Which solvable potential comes closest to a Coulomb-plus-two-thirds-power potential for bottomonium?

In the continuum in three dimensions, H = −0.2∇² + V(r), in GeV and GeV⁻¹, for two quarks of mass 5, with V(r) = −0.4/r + 0.4r^(2/3). With n radial nodes, bound the levels (n = 0, ℓ = 3), (n = 1, ℓ = 2), (n = 0, ℓ = 4) and (n = 3, ℓ = 0) by pointwise comparison with solvable potentials. Errors, in brackets, are relative to the kinetic energy.

Bounds are rounded outwards (lower ones down, upper ones up). Errors and the gap come from the printed numbers.

Let U be V plus the centrifugal term. If U − W ≥ c everywhere, min–max puts each level above c plus W's level, and U − W ≤ c puts it below. Each c is proved in interval arithmetic, for rounded parameters. Only some of the forms tried are listed. On each side the last is the best, leaving aside any that barely improves on a simpler one. Errors are measured from the middle of the node count's interval.

For n = 0, ℓ = 3, U = −0.4/r + 0.4r^(2/3) + 2.4/r², and a validated node count gives 1.09970 < E < 1.09971, with a kinetic energy near 0.358.
- The Coulomb form, W = 0.2[s(s − 1)/r² − b/r], has the level 0.2[−b²/(2n + 2s)²]. With s = 4 and b = 10.5: W = 2.4/r² − 2.1/r and U − W ≥ 1.3986, tightest at r ≈ 3.0. Adding 0.2[−(10.5/8)²] ≈ −0.3445 gives E ≥ 1.054 (13%).
- The Pöschl–Teller form, W = 0.2[α²s(s − 1)/sinh²(αr) − α²b(b + 1) sech²(αr)], has the level 0.2[−α²(b − s − 2n)²] if b > s + 2n. With α = 0.21, s = 3.51 and b = 10.8: W = 0.077705082/sinh²(0.21r) − 1.1240208 sech²(0.21r) and U − W ≥ 1.56578, tightest at r ≈ 2.2 and 4.0. Adding 0.2[−(0.21·7.29)²] ≈ −0.46873 gives E ≥ 1.0970 (0.76%).
- From below, the search found no gain from moving s away from 4 in the Coulomb form.
- The oscillator form, W = 0.2[s(s − 1)/r² + b²r²], has the level 0.2[b(4n + 2s + 1)]. With s = 4 and b = 0.398: W = 2.4/r² + 0.0316808r² and U − W ≤ 0.4207, tightest at r ≈ 3.4. Adding 0.2[0.398·9] ≈ 0.7164 gives E ≤ 1.138 (11%).
- The trigonometric Rosen–Morse form, W = 0.2[s(s − 1)α²/sin²(αr) − bα cot(αr)], has the level 0.2[−b²/(2n + 2s)² + α²(n + s)²] inside a wall at π/α. With α = 0.29, s = 4.73 and b = 10.4: W = 0.296753578/sin²(0.29r) − 0.6032 cot(0.29r) and U − W ≤ 0.96775, tightest at r ≈ 2.1 and 3.9. Adding 0.2[1.3717² − (10.4/9.46)²] ≈ 0.13459 gives E ≤ 1.1024 (0.75%).
- From above, the search found no gain from moving s away from 4 in the oscillator form.
The gap is 1.5%. This is how far the two best curves lie from U:
r | 1.7 | 2.4 | 3.2 | 4.2 | 5.3
probability inside r | 2% | 16% | 49% | 85% | 98%
Pöschl–Teller, below | 0.00681 | 0.00069 | 0.00151 | 0.00024 | 0.01336
trigonometric Rosen–Morse, above | 0.00495 | 0.00063 | 0.00121 | 0.00056 | 0.01855

For n = 1, ℓ = 2, U = −0.4/r + 0.4r^(2/3) + 1.2/r², and a validated node count gives 1.18961 < E < 1.18962, with a kinetic energy near 0.382.
- Coulomb, with s = 3 and b = 10.5: W = 1.2/r² − 2.1/r and U − W ≥ 1.3986, tightest at r ≈ 3.0. Adding 0.2[−(10.5/8)²] ≈ −0.3445 gives E ≥ 1.054 (36%).
- Pöschl–Teller, with α = 0.22, s = 2.52 and b = 10.7: W = 0.037078272/sinh²(0.22r) − 1.2118392 sech²(0.22r) and U − W ≥ 1.54977, tightest at r ≈ 4.6. Adding 0.2[−(0.22·6.18)²] ≈ −0.36970 gives E ≥ 1.1800 (2.5%).
- Oscillator, with s = 3 and b = 0.351: W = 1.2/r² + 0.0246402r² and U − W ≤ 0.5139, tightest at r ≈ 4.0. Adding 0.2[0.351·11] ≈ 0.7722 gives E ≤ 1.287 (25%).
- Trigonometric Rosen–Morse, with α = 0.3, s = 3.72 and b = 9.4: W = 0.1821312/sin²(0.3r) − 0.564 cot(0.3r) and U − W ≤ 0.99615, tightest at r ≈ 1.5 and 4.6. Adding 0.2[1.416² − (9.4/9.44)²] ≈ 0.20270 gives E ≤ 1.1989 (2.4%).

For n = 0, ℓ = 4, U = −0.4/r + 0.4r^(2/3) + 4/r², and a validated node count gives 1.25498 < E < 1.25499, with a kinetic energy near 0.382.
- Coulomb, with s = 5 and b = 13.6: W = 4/r² − 2.72/r and U − W ≥ 1.5838, tightest at r ≈ 3.7. Adding 0.2[−(13.6/10)²] ≈ −0.3699 gives E ≥ 1.213 (11%).
- Pöschl–Teller, with α = 0.17, s = 4.43 and b = 14.2: W = 0.087826522/sinh²(0.17r) − 1.2475552 sech²(0.17r) and U − W ≥ 1.805, tightest at r ≈ 2.7 and 4.7. Adding 0.2[−(0.17·9.77)²] ≈ −0.55172 gives E ≥ 1.2532 (0.47%).
- Oscillator, with s = 5 and b = 0.348: W = 4/r² + 0.0242208r² and U − W ≤ 0.5205, tightest at r ≈ 4.0. Adding 0.2[0.348·11] ≈ 0.7656 gives E ≤ 1.287 (8.4%).
- Trigonometric Rosen–Morse, with α = 0.24, s = 6.01 and b = 14: W = 0.346868352/sin²(0.24r) − 0.672 cot(0.24r) and U − W ≤ 1.11214, tightest at r ≈ 4.6. Adding 0.2[1.4424² − (14/12.02)²] ≈ 0.14479 gives E ≤ 1.2570 (0.53%).

For n = 3, ℓ = 0, U = −0.4/r + 0.4r^(2/3), and a validated node count gives 1.3520 < E < 1.3521, with a kinetic energy near 0.438.
- Coulomb, with s = 1 and b = 10.5: W = −2.1/r and U − W ≥ 1.3986, tightest at r ≈ 3.0. Adding 0.2[−(10.5/8)²] ≈ −0.3445 gives E ≥ 1.054 (68%).
- Pöschl–Teller, with α = 0.34, s = 0.61 and b = 8.93: W = −0.005500248/sinh²(0.34r) − 2.050163688 sech²(0.34r) and U − W ≥ 1.3462, tightest at r ≈ 0.23 and 4.9. Adding 0.2[−(0.34·2.32)²] ≈ −0.1244 gives E ≥ 1.221 (30%).
- Oscillator, with s = 1 and b = 0.288: W = 0.0165888r² and U − W ≤ 0.6753, tightest at r ≈ 5.1. Adding 0.2[0.288·15] ≈ 0.8640 gives E ≤ 1.540 (43%).
- Trigonometric Rosen–Morse, with α = 0.33, s = 1.71 and b = 6.4: W = 0.026443098/sin²(0.33r) − 0.4224 cot(0.33r) and U − W ≤ 1.0417, tightest at r ≈ 0.63 and 5.7. Adding 0.2[1.5543² − (6.4/9.42)²] ≈ 0.3909 gives E ≤ 1.433 (18%).

By these comparisons, the step from (n = 0, ℓ = 3) up to (n = 1, ℓ = 2) is between 0.077 and 0.102, which proves their order.